The mean square charge of Li in quartet LiSi from energy bounds alone

LiSi has a bond of 2.36 Å, with z pointing from Li to Si. Ĥ is the Coulomb Hamiltonian of 5 electrons (12 more are frozen) in 8 orbitals: 5σ² 6σ¹ 2π² of Hartree–Fock (ROHF) in cc-pVTZ, and the 4 virtual combinations closest to the ANO-RCC-MB space. Its rounded integrals define a finite-basis problem, not the continuum one. Energies are in mEh, with totals counted from E(ROHF) = −296.335 Eh. The spin-averaged Fock levels are 5σ −497 (78% on Si), 6σ −96 (91% on Si), 2π −70 (86% on Si), 7σ 12 (97% on Li), 3π 100 (86% on Li) and 8σ 215 (72% on Li). Percentages are uncertified weights of orbitals on atoms and, below, of vectors in excitations i → a of the ROHF determinant (only the largest are listed).

ψ is the lowest of 144 ⁴A₂ states (in C₂v), and A is the mean square charge of Li, (n − 1)², where n counts the electrons in its valence atomic orbitals. Operators are projected on these states. Atomic orbitals are the valence ANO-RCC-MB functions, projected on the active orbitals and Löwdin-orthogonalized. Enclose ⟨A⟩ in ψ from the concavity of the lowest energy of Ĥ + λA, using a sharp floor under the second level and these trial states, found anew at each λ in fixed orbitals: configuration interaction truncated by excitation rank. Bounds are rounded outwards. Widths are taken from the printed bounds; other table entries, intermediate steps and diagnostics use unrounded values.

As exceptions, the worked example's bounds on ⟨A⟩, its δ, each λ* and ratios quoted in the text come from the printed numbers. The Ritz bound U is rounded up, and Temple's L down.

The ROHF value is 0.671. A's spectrum lies between A₋ = 0 and A₊ = 16. With ψ as a trial state, the lowest ⁴A₂ level of Ĥ + λ(A − 0.67) obeys E₀(λ) ≤ E₀(0) + λ(⟨A⟩ − 0.67). So ⟨A⟩ is enclosed by a Ritz bound U ≥ E₀(0) and Temple's L = E − σ²/(β − E) ≤ E₀(±λ), where E and σ are a trial state's mean energy and spread. β is the second level (at λ = 0, 88% 6σ → 7σ) rounded down, and is proved by an untimed Cholesky factorization after lifting the lowest state. λ is in mEh.

CISDT (116 functions) has U = −11.5671. At λ = 10, L = −12.85732 − 2.9789²/(94 + 12.85732) ≈ −12.9404, so ⟨A⟩ ≥ 0.67 + (−12.9404 + 11.5671)/10 ≈ 0.532. At λ = −10, L = −10.41864 − 2.5561²/(97 + 10.41864) ≈ −10.4795, so ⟨A⟩ ≤ 0.67 + (−11.5671 + 10.4795)/10 ≈ 0.562.
λ | E | σ | β | L | ⟨A⟩
−50 | −7.5707 | 1.38 | 97 | −7.5889 | ≤ 0.591
−20 | −9.4243 | 2.29 | 98 | −9.4733 | ≤ 0.566
−10 | −10.4186 | 2.56 | 97 | −10.4795 | ≤ 0.562
−5 | −10.9745 | 2.67 | 96 | −11.0413 | ≤ 0.565
−2 | −11.3258 | 2.74 | 96 | −11.3957 | ≤ 0.585
0 | −11.5672 | 2.78 | 96 | −11.6391 | –
2 | −11.8142 | 2.82 | 95 | −11.8888 | ≥ 0.509
5 | −12.1952 | 2.88 | 95 | −12.2727 | ≥ 0.528
10 | −12.8573 | 2.98 | 94 | −12.9404 | ≥ 0.532
20 | −14.2795 | 3.18 | 92 | −14.3745 | ≥ 0.529
50 | −19.2672 | 4.15 | 84 | −19.4338 | ≥ 0.512

Summed over excited states, the uncertified curvature −E₀″(0) is χ = 2×0.141²/363 (24% 5σ → 7σ) + 2×0.191²/398 (33% 5σ → 8σ) + 2×0.211²/674 (19% 6σ 2π² → 3π² 8σ) + 2×0.195²/686 (35% 5σ 2π² → 6σ 3π²) + … ≈ 0.00141. If the uncertainty δ = U − L(0) = 0.0720 and χ stayed constant, ±λ would give a width of 2δ/λ + χλ, which is least, 0.028, at λ* = √(0.1440/0.00141) ≈ 10. Of the actual 0.030, rounding aside, about 50% comes from curvature, 47% from the errors of L and the rest from the error of U.

For each trial space, trying round λ in a range set by λ*, the excitation gap and A's spread, and with the width in units of 0.123, the distance from ROHF's 0.671 to the uncertified true 0.548:
trial | dimension | ms each | δ | λ* | best λ tried | lower | upper | width
ROHF | 1 | <0.1 | 70 | 320 | 50, −100 | A₋ | 1.5 | 12
CIS | 14 | 0.2 | 64 | 300 | 100, −50 | A₋ | 1.5 | 12
CISD | 59 | 0.2 | 3.6 | 71 | ±50 | 0.19 | 0.61 | 3.4
CISDT | 116 | 0.5 | 0.072 | 10 | ±10 | 0.532 | 0.562 | 0.24
CISDTQ | 142 | 1 | 0.0046 | 2.6 | ±2 | 0.5438 | 0.5514 | 0.062

From CISDT to CISDTQ, δ shrinks 16-fold and the width 3.9-fold. The ROHF value, 0.67127, is first excluded by CISD, and CISDTQ proves that correlation in this space lowers ⟨A⟩ by 0.1198 to 0.1275.

Varying Li–Si, with new orbitals but λ kept near its best value above, CISDTQ gives:
Li–Si | ROHF value | β − U | δ | λ | lower | upper
2.10 Å | 0.69 | 115 | 0.0051 | ±2 | 0.5737 | 0.5821
2.36 Å | 0.67 | 108 | 0.0046 | ±2 | 0.5438 | 0.5514
2.80 Å | 0.63 | 87 | 0.0038 | ±2 | 0.4931 | 0.5000
3.20 Å | 0.57 | 69 | 0.0034 | ±2 | 0.4334 | 0.4407
3.80 Å | 0.33 | 51 | 0.0017 | ±1 | 0.2679 | 0.2740

So ⟨A⟩ falls at each step from 2.10 Å to 3.80 Å.